First hole band in a continuum model of twisted bilayer MoTe₂ at 4.5°

Take a moiré period of 4.5 nm and a mass of 0.6 mₑ, rounded so that a wave p = (h, j), in reciprocal vectors 60° apart, costs 165|p|² = 165(h² + hj + j²) meV. Summing over g = (1, 0), (−1, 1), (0, −1), and with illustrative couplings, one valley's holes see −30 Σ cos(g·r + 108°) in layer 1 and −30 Σ cos(g·r − 108°) in layer 2. Tunnelling out of layer 2 multiplies by −13 Σ exp(iq·r), over q = (−1/3, −1/3), (2/3, −1/3), (−1/3, 2/3). Bloch vector k has p = k + G + K in layer 1 and k + G − K in layer 2, with K = (1/3, 1/3). G is any reciprocal vector. With bands E₁(k) ≤ E₂(k) ≤ …, bound the first one's width W and the gap Δ = min E₂ − max E₁, and test whether the band is topological.

Bounds not marked as approximate are rounded outwards (lower ones down, upper ones up), scaled squared distances up and margins down. Percentages and bounds on W and Δ come from the printed numbers.

The potential is at least −88.1 and the tunnelling at most 39 in norm, so H ≥ 165|p|² − 127.1. Using that on the waves beyond a cutoff, in the Schur complement, gives a lower matrix to set against Ritz's. At Γ and ±K, combine each wave with its turns by 120°, which takes (1, 0) to (−1, 1), and by 240°, weighted by 1, ωᵐ and ω²ᵐ, with ω = exp(2πi/3). H conserves this rotation index m, and the waves with |p|² ≤ 1/3 give these small matrices:

k | m | layer: diagonal entry | size of coupling | lowest level ≤ | with more waves
Γ | 0 | 1: 55 − 30 cos 108° ≈ 64.27; 2: 55 − 30 cos 108° ≈ 64.27 | 26 | 38.3 | [36.9, 37.0]
Γ | 1 | 1: 55 − 30 cos 228° ≈ 75.07; 2: 55 − 30 cos 228° ≈ 75.07 | 13 | 62.1 | [54.1, 54.2]
Γ | 2 | 1: 55 − 30 cos 348° ≈ 25.66; 2: 55 − 30 cos 348° ≈ 25.66 | 13 | 12.7 | [9.9, 10.0]
K | 0 | 1: 55 − 30 cos 108° ≈ 64.27; 2: 0 | 13√3 | −7.1 | [−14.7, −14.6]
K | 1 | 1: 55 − 30 cos 348° ≈ 25.66 | – | 25.7 | [17.9, 18.0]
K | 2 | 1: 55 − 30 cos 228° ≈ 75.07 | – | 75.1 | [66.6, 66.7]

Inversion with the layers swapped gives −K the levels of K, with the same m. In the whole zone |k| ≤ 1/√3, and one lower matrix serves for all levels below 29 if the omitted waves lie higher:

waves | omitted waves at least | upper − lower for E₁ and E₂ at the corners
24 | 165(√(13/3) − 1/√3)² − 127.1 ≈ 246 | up to about 0.85
42 | 165(√(19/3) − 1/√3)² − 127.1 ≈ 493 | up to about 0.015

The symmetry k → −k, the rotations and a mirror with complex conjugation leave 1/12 of the zone, a triangle with corners Γ = (0, 0), M = (1/2, 0) and K = (1/3, 1/3). Cut it into cells, and let μ ≤ E₁ be the lower matrix's least eigenvalue. For any point c, μ − 165|k − c|² is concave in k, so its least value at the corners bounds the whole cell. With rounded entries, four triangles give E₁ ≥ −15.1:

corners | μ there | c | 165 × squared distance to c | least difference
Γ, M, (1/6, 1/6) | 9.9, −8.8, −4.7 | (0.36, 0) | 21.4, 3.3, 5.5 | −12.1
(1/6, 1/6), (1/3, 1/12), K | −4.7, −8.0, −14.7 | (0.33, 0.29) | 10.3, 7.0, 0.4 | −15.1
(1/3, 1/12), (5/12, 1/6), K | −8.0, −12.3, −14.7 | (0.33, 0.29) | 7.0, 2.0, 0.4 | −15.1
(1/3, 1/12), M, (5/12, 1/6) | −8.0, −8.8, −12.3 | (5/12, 1/6) | 3.5, 3.5, 0 | −12.3

From above, freeze each cell's lowest state at its centre. Its energy is convex in k, so the corners prove E₁ ≤ 15.5:

corners | frozen state's energy there
Γ, (1/4, 0), (1/12, 1/12) | 15.5, 2.2, 5.7
(1/12, 1/12), (1/4, 0), (1/6, 1/6) | 6.2, 0.8, −3.2
(1/6, 1/6), M, K | −3.1, −4.2, −12.8
(1/4, 0), M, (1/6, 1/6) | 0.2, −6.6, −1.8

E₂ is bounded from below like E₁, after adding to the lower matrix a large multiple of the projector on the centre's lowest state, which has rank one. Conversely, E₁ ≤ −14.601 at K, E₁ ≥ 9.905 at Γ and E₂ ≤ 6.775 at M, so Δ ≤ −3.130 and W ≥ 24.506. The slack is the distance to that, as a share of it. Now bisect the worst cell repeatedly, each half keeping its parent's bound if that is better. Here the corner values and distances aren't rounded.

triangles, at most | min E₁ ≥ | max E₁ ≤ | min E₂ ≥ | W ≤ | slack | time
4 | −15.0 | 15.5 | 3.8 | 30.5 | 24% | 0.1 s
16 | −14.608 | 9.909 | 6.725 | 24.517 | 0.045% | 0.7 s

So 24.506 ≤ W ≤ 24.517 and −3.184 ≤ Δ ≤ −3.130 meV. The bands overlap in energy, so these bounds don't show that band 1 is separate, or decide its Chern number.

As the bias (half of which is added to layer 1, and half taken from the last layer) varies from its 0 meV, these are the lowest state's m and the least margin by which it lies below the next:

bias | Γ | K | −K
0 | 2, by 17 | 0, by 32 | 0, by 32
5 | 2, by 18 | 0, by 37 | 0, by 27
15 | 2, by 23 | 0, by 46 | 0, by 18
40 | 2, by 32 | 0, by 70 | 1, by 2.3
80 | 2, by 36 | 0, by 108 | 1, by 26

So bands 1 and 2 touch at −K between 15 and 40.